Weighted cluster bounds for the t–J model on the simple cubic lattice at n = 3/4

Spin-½ electrons move on an infinite three-dimensional lattice, and the operators c are projected so that no site is doubly occupied. The bond vectors, in the lattice basis, are (1,0,0), (0,1,0), (0,0,1). Each site has six bonds.

  H = Σ_bonds [−t T_ij + J(S_i·S_j − (1/4) n_i n_j)],

with T_ij = Σ_σ (c†_iσ c_jσ + h.c.), n_i = n_i↑ + n_i↓ and S_i the spin at i. Here t = 1 and J = 0.3. There are n = 3/4 electrons per site, and e is the ground-state energy per site. How well do clusters of 2 to 10 sites bound e from below?

Bounds are rounded outwards (lower ones down, upper ones up). Unless stated otherwise, gaps and percentages come from the printed numbers.

Single bonds. First write H as a sum of two-site operators h.
  3 per cell: h = −T_12 + 0.3 S_1·S_2 − 0.075 n_1 n_2. With N = 0 to 2 electrons the lowest levels are 0, −1 and −0.3.
A bond holds N = 3/2 on average, and the cheapest mixture has N = 1 and 2, with weights 1/2 and 1/2, so e ≥ 3 × [1/2 × (−1) + 1/2 × (−0.3)] = −1.9500.

Upper bounds come from trial states. Uncorrelated sites, filled at random, have energy −81/640. A Fermi sea with one fixed spin direction on each site (a net spin of 0.38 per site) gives e ≤ −0.7827. Separate rods holding 2/3 of the bonds, in matrix-product states of bond dimension 120, give e ≤ −0.8261. A gap is the distance from a lower bound to −0.8261, relative to the energy −81/640 + 0.8261 ≈ 0.6995 gained over the uncorrelated sites.

Anderson's clusters. Averaging a ground state over the lattice's symmetries keeps its energy and gives equivalent terms equal means. So if a cluster operator h has the same total coefficient, for each type of term, as one cell of H − μ Σ n_i, then e − 0.75μ = ⟨h⟩, which is at least the lowest level λ of h over all sectors of particle number and Sᶻ. Each bound has its own best μ, and a cluster's means refer to a mixture of the lowest states of h with the right density. The table gives the lower bound on e when each total is shared equally, and when the shares are optimized. Sites are named by position, so 100 is the site at (1,0,0).
row | sites | shape | bonds | largest sector | equal weights | optimized | gap | seconds
(a) | 000 001 010 | path | 2 | 6 | −1.9375 | −1.8938 | 153% | <0.1
(b) | 000 001 010 011 | 4-ring | 4 | 12 | −1.5290 | −1.5290 | 100% | <0.1
(c) | 000 001 010 100 | star | 3 | 12 | −1.8963 | −1.7415 | 131% | <0.1
(d) | 000 001 010 011 100 | 4-ring, one dangling site | 5 | 30 | −1.5752 | −1.5003 | 96% | <0.1
(e) | 001 010 011 012 021 | star | 4 | 30 | −1.7126 | −1.5795 | 108% | <0.1
(f) | 000 001 010 011 100 101 | two 4-rings | 7 | 90 | −1.4783 | −1.4508 | 89% | <0.1
(g) | 001 010 011 012 021 111 | star | 5 | 90 | −1.5539 | −1.4307 | 86% | <0.1
(h) | 000 001 010 011 100 101 110 | three 4-rings | 9 | 210 | −1.4337 | −1.4109 | 84% | 0.1
(i) | 011 101 110 111 112 121 211 | star | 6 | 210 | −1.4392 | −1.3274 | 72% | 0.1
(j) | 000 001 010 011 100 101 110 111 | six 4-rings | 12 | 560 | −1.3790 | −1.3790 | 79% | 0.1
(k) | 011 012 101 110 111 112 121 211 | 4-ring, four dangling sites | 8 | 560 | −1.6174 | −1.3251 | 71% | 0.6
(l) | 000 001 002 010 011 100 101 110 111 | six 4-rings, one dangling site | 13 | 1680 | −1.3801 | −1.3469 | 74% | 1
(m) | 010 011 012 101 110 111 112 121 211 | two 4-rings, three dangling sites | 10 | 1680 | −1.5307 | −1.3180 | 70% | 3
(n) | 000 001 002 010 011 012 100 101 110 111 | seven 4-rings | 15 | 4200 | −1.3577 | −1.3228 | 71% | 4
(o) | 010 011 012 021 101 110 111 112 121 211 | three 4-rings, two dangling sites | 12 | 4200 | −1.4765 | −1.3019 | 68% | 4
With equal weights (d), (e), (g), (k), (l), (m) and (o) each lose to some smaller cluster. Optimized, (i) with 7 sites beats every equal-weight row. At equal size, optimized (g) beats (f), (i) beats (h), (k) beats (j), (m) beats (l) and (o) beats (n) despite having fewer bonds.

Number the sites as listed, from 1. Row (a) has bonds 12 13. Its optimized weights, at μ = 4.87, round to
  h = −3(T_12 + T_13)/2 + 0.9(S_1·S_2 + S_1·S_3)/2 − 0.225(n_1 n_2 + n_1 n_3)/2 − 2.32 n_1 − 2.55(n_2 + n_3)/2.
With 0, 1, 2, … electrons the lowest levels are about 0.00, −3.98, −5.547, −5.545. The proved minimum gives e ≥ −5.5467 + 4.87 × 0.75 = −1.8942. A separate certificate, not shown, has less rounded coefficients, and its own minimum over all particle numbers gives −1.8938.

Row (f) has bonds 12 13 15 24 26 34 56. Its optimized weights, at μ = 3.18, round to
  h = −0.63 T_12 − 1.69(T_13 + T_15 + T_24 + T_26)/4 − 0.68(T_34 + T_56)/2 + 0.15 S_1·S_2 + 0.5(S_1·S_3 + S_1·S_5 + S_2·S_4 + S_2·S_6)/4 + 0.25(S_3·S_4 + S_5·S_6)/2 + 0.145 n_1 n_2 − 0.38(n_1 n_3 + n_1 n_5 + n_2 n_4 + n_2 n_6)/4 + 0.01(n_3 n_4 + n_5 n_6)/2 − 1.75(n_1 + n_2)/2 − 1.43(n_3 + n_4 + n_5 + n_6)/4.
The levels are about 0.00, −1.82, −2.94, −3.54, −3.835, −3.837, −3.807. The proved minimum gives e ≥ −3.8368 + 3.18 × 0.75 = −1.4518. A separate certificate with less rounded coefficients gives −1.4508.

Row (g) has bonds 13 23 34 35 36. Its optimized weights, at μ = 1.87, round to
  h = −3(T_13 + T_23 + T_34 + T_35 + T_36)/5 + 0.9(S_1·S_3 + S_2·S_3 + S_3·S_4 + S_3·S_5 + S_3·S_6)/5 − 0.225(n_1 n_3 + n_2 n_3 + n_3 n_4 + n_3 n_5 + n_3 n_6)/5 − 0.45(n_1 + n_2 + n_4 + n_5 + n_6)/5 − 1.42 n_3.
The levels are about 0.00, −2.25, −2.792, −2.806, −2.833, −2.833, −2.41. The proved minimum gives e ≥ −2.8334 + 1.87 × 0.75 = −1.4309. A separate certificate with less rounded coefficients gives −1.4307.

Row (m) has bonds 12 15 23 26 37 46 56 67 68 69. In its certificate, at μ = 1.83, h is the sum over rows of the coefficient times the average of the operators.
operators | equal share | mean at equal shares (uncertified) | optimized coefficient, rounded
T_ij, total −3:
  T_12, T_23 | 1/5 | 0.55 | −0.18
  T_15, T_37 | 1/5 | 0.44 | −0.13
  T_26 | 1/10 | 0.41 | −0.53
  T_46, T_68, T_69 | 3/10 | 0.43 | −1.23
  T_56, T_67 | 1/5 | 0.39 | −0.93
S_i·S_j, total 0.9:
  S_1·S_2, S_2·S_3 | 1/5 | −0.08 | 0.01
  S_1·S_5, S_3·S_7 | 1/5 | −0.35 | 0
  S_2·S_6 | 1/10 | −0.05 | 0.17
  S_4·S_6, S_6·S_8, S_6·S_9 | 3/10 | −0.07 | 0.42
  S_5·S_6, S_6·S_7 | 1/5 | −0.03 | 0.3
n_i n_j, total −0.225:
  n_1 n_2, n_2 n_3 | 1/5 | 0.35 | −0.23
  n_1 n_5, n_3 n_7 | 1/5 | 0.49 | −0.08
  n_2 n_6 | 1/10 | 0.30 | 0.005
  n_4 n_6, n_6 n_8, n_6 n_9 | 3/10 | 0.44 | 0.09
  n_5 n_6, n_6 n_7 | 1/5 | 0.39 | −0.01
n_i, total −1.83:
  n_1, n_3 | 2/9 | 0.70 | 0.09
  n_2 | 1/9 | 0.60 | −0.06
  n_4, n_8, n_9 | 1/3 | 0.89 | −0.27
  n_5, n_7 | 2/9 | 0.76 | −0.2
  n_6 | 1/9 | 0.55 | −1.39
The levels are about 0.00, −2.02, −2.48, −2.56, −2.64, −2.687, −2.690, −2.691, −2.677, −2.36. The proved minimum gives e ≥ −2.6908 + 1.83 × 0.75 = −1.3183. A separate certificate with less rounded coefficients gives −1.3180. Equal weights let ⟨n_4⟩ exceed ⟨n_6⟩ by 0.34, and the optimum brings both to about 0.75.

Reweighting (m) gains 0.2127, or 30% of its gap at equal weights. By the unrounded bounds of separate runs, reweighting only n_i gives 53% of that gain, only S_i·S_j gives 26%, only T_ij gives 19% and only n_i n_j gives 17%. Reweighting all but n_i gives 72%, all but S_i·S_j gives 77%, all but T_ij gives 86% and all but n_i n_j gives over 99%.

The gap 0.4919 of (m) splits among the terms of H by the difference of their uncertified means:
term | coefficient per site | mean in the bound | in the best trial state | part of the gap
T_ij | −3 | 0.372 | 0.214 | 0.474
S_i·S_j | 0.9 | −0.091 | −0.068 | 0.021
n_i n_j | −0.225 | 0.532 | 0.546 | −0.003

Result: −1.3019 ≤ e ≤ −0.8261, a gap of 68%. The lower bound comes from row (o), by a separate certificate that is not shown. The best mean-field energy found, −0.7827, is too high by 0.0434 to 0.5192.